Certifying the spin gap of an 11-site piece of the triangular lattice in the Hubbard model

The sites, with one orbital each, lie on a triangular grid:

 1   2       3
   4   5   6   7
         8   9
      10  11

The 18 nearest-neighbour bonds are 1–2, 4–5–6–7, 8–9, 10–11, 1–4, 2–4, 2–5, 3–6, 3–7, 5–8, 6–8, 6–9, 7–9, 8–10, 8–11 and 9–11. The Hamiltonian is H = −t Σ hᵢⱼ + U Σ nᵢ↑nᵢ↓, where hᵢⱼ = Σσ (c†ᵢσ cⱼσ + h.c.) hops along a bond. Here t = 1 and U = 2, so energies are in units of t.

For 11 electrons in this finite lattice model, E(S) is the lowest energy with total spin S. Which spin lies lowest, and by how much?

Bounds are rounded outwards (lower ones down, upper ones up). Gaps and percentages come from the rounded numbers.

The one-electron levels are −3.686, −2.471, −1.732, −0.464, 0, 0.785, 1 (twice), 1.674, 1.732 and 2.161, so 11 free electrons leave an open shell, with one in the orbital at 0.785. Site by site, the frontier orbital is (0.65, −0.25, −0.03, −0.25, −0.19, 0.33, −0.31, 0.33, −0.06, −0.03, −0.31) at 0.785. The odd ring on sites 6, 8 and 9 puts the graph outside Lieb's theorem. The table has the first four of the six possible spins.

S | multiplets | free electrons | E(S) ≤ (Lanczos vector)
1/2 | 104,544 | −15.92 | −10.992
3/2 | 81,675 | −14.92 | −10.420
5/2 | 24,200 | −13.46 | −9.524
7/2 | 2,904 | −10.05 | −7.090

The trial states suggest Δ = E(3/2) − E(1/2) ≈ 0.572, but a positive lower bound on Δ needs a lower bound on E(3/2) above −10.992. We minimize ⟨H⟩ over moments for which ⟨A†B⟩ is a positive semidefinite matrix, and verify the dual solution in interval arithmetic. The sector enters as ⟨A†Z⟩ = 0 for Z = Σnᵢ − 11 and the total Sᶻ − S and S⁺, which annihilate a multiplet's top state. Moments are averaged over the four permutations of the sites that preserve H. Rung 0 draws A and B from 1, cᵢσ, nᵢ, nᵢ↑nᵢ↓, cᵢ↑cᵢ↓ and the spins Sᵢ, and each later rung adds a family, all together with adjoints, spin-rotated images and i ↔ j.

rung | added | moments | seconds | E(1/2) ≥ | E(3/2) ≥ | Δ ≥ | Δ ≤
0 | – | 373 and 373 | 0.3 | −15.387 | −14.744 | −3.752 | 4.967
1 | nᵢ↓cᵢ↑ on the 11 sites | 533 and 533 | 0.3 | −11.899 | −11.205 | −0.213 | 1.479
2 | Sᶻᵢcⱼ↑ + S⁻ᵢcⱼ↓ on the 18 bonds | 1544 and 1544 | 5.2 | −11.303 | −10.797 | 0.195 | 0.883
3 | Sᶻᵢcₖ↑ + S⁻ᵢcₖ↓ on the 17 pairs i, k two bonds apart | 3298 and 3298 | 29 | −11.176 | −10.691 | 0.301 | 0.756
4 | c†ᵢσ cⱼσ′ and cᵢσ cⱼσ′ on the 18 bonds | 4431 and 4431 | 60 | −11.162 | −10.661 | 0.331 | 0.742

Rung 2 is the first to prove Δ > 0, and the last bracket is 72% as wide as the expected gap. For the other spins, rung 1 without the condition on S⁺ gives E(S) ≥ −9.906 for all S ≥ 5/2. So the ground state is a doublet, and these bounds put every other spin at least 0.331 higher. The differences of each rung's two lower bounds, 0.694, 0.506, 0.485 and 0.501 from rung 1 on, are only estimates. At rung 2, a rotation-invariant mixture with only ⟨S²⟩ ≥ 15/4 has 759 moments and gives E(3/2) ≥ −11.341, a loss of 0.544. Keeping Sᶻ = 3/2 but dropping the condition on S⁺ gives −10.800, a loss of 0.003.

Some uncertified moments at rung 4, beside the symmetry-averaged trial states', are:

moment | S = 1/2, optimum | S = 1/2, trial | S = 3/2, optimum | S = 3/2, trial
⟨Sᶻ₁⟩ | 0.178 | 0.339 | 0.209 | 0.337
⟨Sᶻ₂⟩ | 0.085 | 0.015 | 0.191 | 0.017
⟨Sᶻ₃⟩ | 0.014 | −0.005 | 0.243 | 0.339
⟨Sᶻ₅⟩ | 0.006 | 0.005 | 0.029 | −0.004
⟨Sᶻ₆⟩ | 0.027 | 0.036 | 0.028 | 0.018
⟨Sᶻ₇⟩ | 0.029 | 0.034 | 0.094 | 0.144
⟨Sᶻ₉⟩ | 0.006 | −0.005 | 0.150 | 0.129
⟨h₁₂⟩ | 0.821 | 0.689 | 0.824 | 0.684
⟨h₂₄⟩ | 1.052 | 1.478 | 0.684 | 1.482
⟨h₂₅⟩ | 0.721 | 0.693 | 0.747 | 0.684
⟨h₃₆⟩ | 0.794 | 0.768 | 0.801 | 0.770
⟨h₃₇⟩ | 1.103 | 1.167 | 0.886 | 0.654
⟨h₅₆⟩ | 0.934 | 0.954 | 0.898 | 0.957
⟨h₆₇⟩ | 0.759 | 0.704 | 0.702 | 0.746
⟨h₆₈⟩ | 0.843 | 0.894 | 0.870 | 0.863
electrons per orbital at 0.000 | 1.820 | 1.904 | 1.101 | 1.021
electrons per orbital at 0.785 | 0.749 | 1.015 | 0.807 | 1.002
electrons per orbital at 1.000 | 0.255 | 0.075 | 0.629 | 0.520
electrons per orbital at 1.674 | 0.058 | 0.056 | 0.065 | 0.068
electrons per orbital at 1.732 | 0.036 | 0.035 | 0.040 | 0.043

For other values of U the first rungs give these lower bounds on Δ.

U | E(1/2) ≤ | E(3/2) ≤ | difference | rung 1 | rung 2
−8 | −46.991 | −41.310 | 5.681 | 3.636 | 3.942
−2 | −22.210 | −20.501 | 1.709 | 1.143 | 1.280
1 | −13.282 | −12.530 | 0.752 | 0.486 | 0.627
4 | −7.491 | −7.217 | 0.274 | −1.387 | −0.430
8 | −4.235 | −3.952 | 0.283 | −1.803 | −0.448
16 | −2.262 | −2.060 | 0.202 | −1.217 | −0.150